Handy–Bessis bounds for the well x⁶ + 2x

A particle on the whole line has H = p² + V, with V = x⁶ + 2x and ħ = 2m = 1. Bound the lowest level, E₀.

Bounds, including derived ones, are rounded outwards (lower ones down, upper ones up). Widths come from the printed numbers.

The lowest state has no node, so μₜ = ∫xᵗψ dx are the moments of a positive measure. For a test function h, (H − E)h = R with
  R = −h″ + (x⁶ + 2x − E)h.
At E = E₀, ∫Rψ dx = 0. Taking h = xᵗ gives
  μₜ₊₆ + 2μₜ₊₁ − Eμₜ − t(t − 1)μₜ₋₂ = 0
With μ₀ = 1, in terms of E, μ₁, μ₂, μ₃ and μ₄,
  μ₆ = E − 2μ₁
  μ₇ = Eμ₁ − 2μ₂
  μ₈ = 2 + Eμ₂ − 2μ₃
  μ₉ = 6μ₁ + Eμ₃ − 2μ₄

Their Hankel matrix must be positive. For instance,
  μ₄μ₆ − μ₅² = Eμ₄ − 2μ₁μ₄ − μ₅² ≥ 0
  μ₆μ₈ − μ₇² = 2E − 4μ₁ + E²μ₂ − 2Eμ₃ − E²μ₁² + 2Eμ₁μ₂ + 4μ₁μ₃ − 4μ₂² ≥ 0
Where that fails, some h has R > 0, which the integral above forbids at E₀. At E = −0.7,
  h = x⁴ + 2x³ − 5x² − 5x + 15
  h″ = 12x² + 12x − 10
  R = x¹⁰ + 2x⁹ − 5x⁸ − 5x⁷ + 15x⁶ + 2x⁵ + 4.7x⁴ − 8.6x³ − 25.5x² + 14.5x + 20.5
R is positive, with minimum 2.2 at x ≈ −0.826. As h > 0 too, the local energy E + R/h exceeds E, and E₀ > −0.7 (Barta).
At E = 2,
  h = x⁶ + 2x⁵ − 10x⁴ − 13x³ + 40x² + 20x − 50
  h″ = 30x⁴ + 40x³ − 120x² − 78x + 80
  R = x¹² + 2x¹¹ − 10x¹⁰ − 13x⁹ + 40x⁸ + 22x⁷ − 48x⁶ − 24x⁵ − 36x⁴ + 66x³ + 80x² − 62x + 20
R is positive, with minimum 10 at x ≈ 0.307. Here h changes sign at x ≈ −1.51 and 1.37. Kept only where h < 0, so that hR < 0, the test function is a trial state of energy below E, so E₀ < 2.
The table has the best bounds found as more moments are used, each with an exactly checked h. Diagonalization guides the search for E. The interval's width is relative to the first excitation energy, E₁ − E₀ ≈ 3.58.

moments up to | matrix size | E₀ | width | seconds
x⁶ | 4 | ≥ −1.4 | — | 0.01
x⁸ | 5 | ≥ −1.4 | — | 0.02
x¹⁰ | 6 | ≥ −0.3 | — | 0.02
x¹² | 7 | [0.50, 1.6] | 0.31 | 0.02
x¹⁴ | 8 | [0.50, 0.89] | 0.11 | 0.03
x¹⁶ | 9 | [0.68, 0.86] | 0.050 | 0.03
x²⁰ | 11 | [0.755, 0.789] | 0.0095 | 0.04
x²⁴ | 13 | [0.7773, 0.7822] | 0.0014 | 0.06
x²⁸ | 15 | [0.77822, 0.77887] | 1.8×10⁻⁴ | 0.1
x³² | 17 | [0.77853, 0.778633] | 2.9×10⁻⁵ | 0.2
x⁴⁰ | 21 | [0.7786001, 0.7786020] | 5.3×10⁻⁷ | 0.3

Any positive factor may multiply both the measure and the test function, which changes the recursion. With moments up to x¹⁴, and factors scaled to the diagonalized state's size:

factor | E₀ | width
exp(−0.3x²) | [0.66, 0.94] | 0.078
exp(−0.7x²) | [0.72, 0.95] | 0.064
exp(−2x²) | [0.71, 0.94] | 0.064
exp(−0.14x⁴) | [0.751, 0.84] | 0.025
exp(−0.4x⁴) | ≤ 0.89 | —
exp(−x⁴) | ≤ 1.13 | —

With the factor exp(−0.14x⁴),
  R = −h″ + 1.12x³h′ + (0.6864x⁶ + 1.68x² + 2x − E)h
  0.6864μₜ₊₆ + 0.56(2t + 3)μₜ₊₂ + 2μₜ₊₁ − Eμₜ − t(t − 1)μₜ₋₂ = 0
At E = 0.74,
  h = x⁸ + 4x⁷ − 4x⁶ − 40x⁵ + 20x⁴ + 167x³ − 164x² − 277x + 431.4
  h′ = 8x⁷ + 28x⁶ − 24x⁵ − 200x⁴ + 80x³ + 501x² − 328x − 277
  h″ = 56x⁶ + 168x⁵ − 120x⁴ − 800x³ + 240x² + 1002x − 328
  R = 0.6864x¹⁴ + 2.7456x¹³ − 2.7456x¹² − 27.456x¹¹ + 24.368x¹⁰ + 154.7088x⁹ − 138.9096x⁸ − 492.2928x⁷ + 286.27296x⁶ + 743.28x⁵ − 203.68x⁴ − 427.18x³ + 52.112x² + 65.78x + 8.764
R is positive, with minimum 0.54 at x ≈ −0.213. Also h > 0, so E₀ > 0.74.
At E = 0.86,
  h = x⁸ − 10x⁷ + 40x⁶ + 300x⁵ − 200x⁴ − 1400x³ + 1430x² + 2470x − 3430
  h′ = 8x⁷ − 70x⁶ + 240x⁵ + 1500x⁴ − 800x³ − 4200x² + 2860x + 2470
  h″ = 56x⁶ − 420x⁵ + 1200x⁴ + 6000x³ − 2400x² − 8400x + 2860
  R = 0.6864x¹⁴ − 6.864x¹³ + 27.456x¹² + 205.92x¹¹ − 126.64x¹⁰ − 1054.16x⁹ + 1296.692x⁸ + 3968.008x⁷ − 3076.752x⁶ − 7294x⁵ + 1777.6x⁴ + 4980x³ + 347.8x² − 584.2x + 89.8
R is positive, with minimum 25 at x ≈ 0.176. Here h changes sign at x ≈ −2.06 and 1.38, so E₀ < 0.86.

moments up to | E₀ with this factor | width | seconds
x⁶ | ≥ −0.6 | — | 0.01
x⁸ | [−0.6, 3.5] | 1.1 | 0.02
x¹⁰ | [0.46, 1.9] | 0.40 | 0.02
x¹² | [0.64, 0.88] | 0.067 | 0.03
x¹⁴ | [0.751, 0.84] | 0.025 | 0.03
x¹⁶ | [0.754, 0.789] | 0.0098 | 0.04
x²⁰ | [0.7765, 0.7796] | 8.7×10⁻⁴ | 0.06
x²⁴ | [0.77843, 0.77868] | 7.0×10⁻⁵ | 0.09
x²⁸ | [0.778586, 0.778608] | 6.1×10⁻⁶ | 0.2
x³² | [0.7786001, 0.77860177] | 4.7×10⁻⁷ | 0.2
x⁴⁰ | [0.77860128, 0.77860130] | 5.6×10⁻⁹ | 0.4

E₀ is concave in the coefficient of x in V, with slope ⟨x⟩. The same method gives E₀ ≥ 0.8456734 at 1.8 and E₀ ≥ 0.7056597 at 2.2. The chords to E₀ ≤ 0.77860130 at 2 put ⟨x⟩ in [−0.365, −0.335], and diagonalization gives −0.350.

Perturbation theory about the oscillator 1.96x², whose lowest state is exp(−0.7x²), multiplies that state by 1 + h₁ + h₂ + …, with
  h₁ = (−58800x + 687x² − 13125x⁴ − 4900x⁶)/82320
Its partial sums, of the terms as rounded, compare with the best bounds on E₀ as follows.

order | energy term | sum | (sum − nearer bound)/(E₁ − E₀)
0 and 1 | 18979/13720 ≈ 1.383 | 1.383 | 0.17
2 | ≈ −2.250 | −0.867 | −0.46
3 | ≈ 23.007 | 22.140 | 6.0
4 | ≈ −520.788 | −498.648 | −140

Let E* be the lowest level for V = x⁶ + x. With test functions exp(−0.14x⁴) h,
  R = −h″ + 1.12x³h′ + (0.6864x⁶ + 1.68x² + x − E)h
  0.6864μₜ₊₆ + 0.56(2t + 3)μₜ₊₂ + μₜ₊₁ − Eμₜ − t(t − 1)μₜ₋₂ = 0
  μ₆ = (625E − 625μ₁ − 1050μ₂)/429
  μ₇ = (625Eμ₁ − 625μ₂ − 1750μ₃)/429
  μ₈ = (1250 + 625Eμ₂ − 625μ₃ − 2450μ₄)/429
At E = 0.8,
  h = x⁴ + x³ − 5x² − 2x + 11
  h′ = 4x³ + 3x² − 10x − 2
  h″ = 12x² + 6x − 10
  R = 0.6864x¹⁰ + 0.6864x⁹ − 3.432x⁸ − 1.3728x⁷ + 13.7104x⁶ + 6.04x⁵ − 19.4x⁴ − 11.4x³ + 8.48x² + 6.6x + 1.2
R is positive, with minimum 0.12 at x ≈ −0.337. Also h > 0, so E* > 0.8.
At E = 1.16,
  h = x⁶ + 2x⁵ − 7x⁴ − 11x³ + 30x² + 20x − 55.3
  h′ = 6x⁵ + 10x⁴ − 28x³ − 33x² + 60x + 20
  h″ = 30x⁴ + 40x³ − 84x² − 66x + 60
  R = 0.6864x¹² + 1.3728x¹¹ − 4.8048x¹⁰ − 7.5504x⁹ + 28.992x⁸ + 29.288x⁷ − 80.23792x⁶ − 64.76x⁵ + 84.72x⁴ + 58.76x³ − 23.704x² − 12.5x + 4.148
R is positive, with minimum 0.20 at x ≈ 0.349. Here h changes sign at x ≈ −1.98 and 1.59, so E* < 1.16.
Moments up to x⁴⁰ put E* in [1.04998803, 1.04998805], and E* − E₀ in [0.27138673, 0.27138677].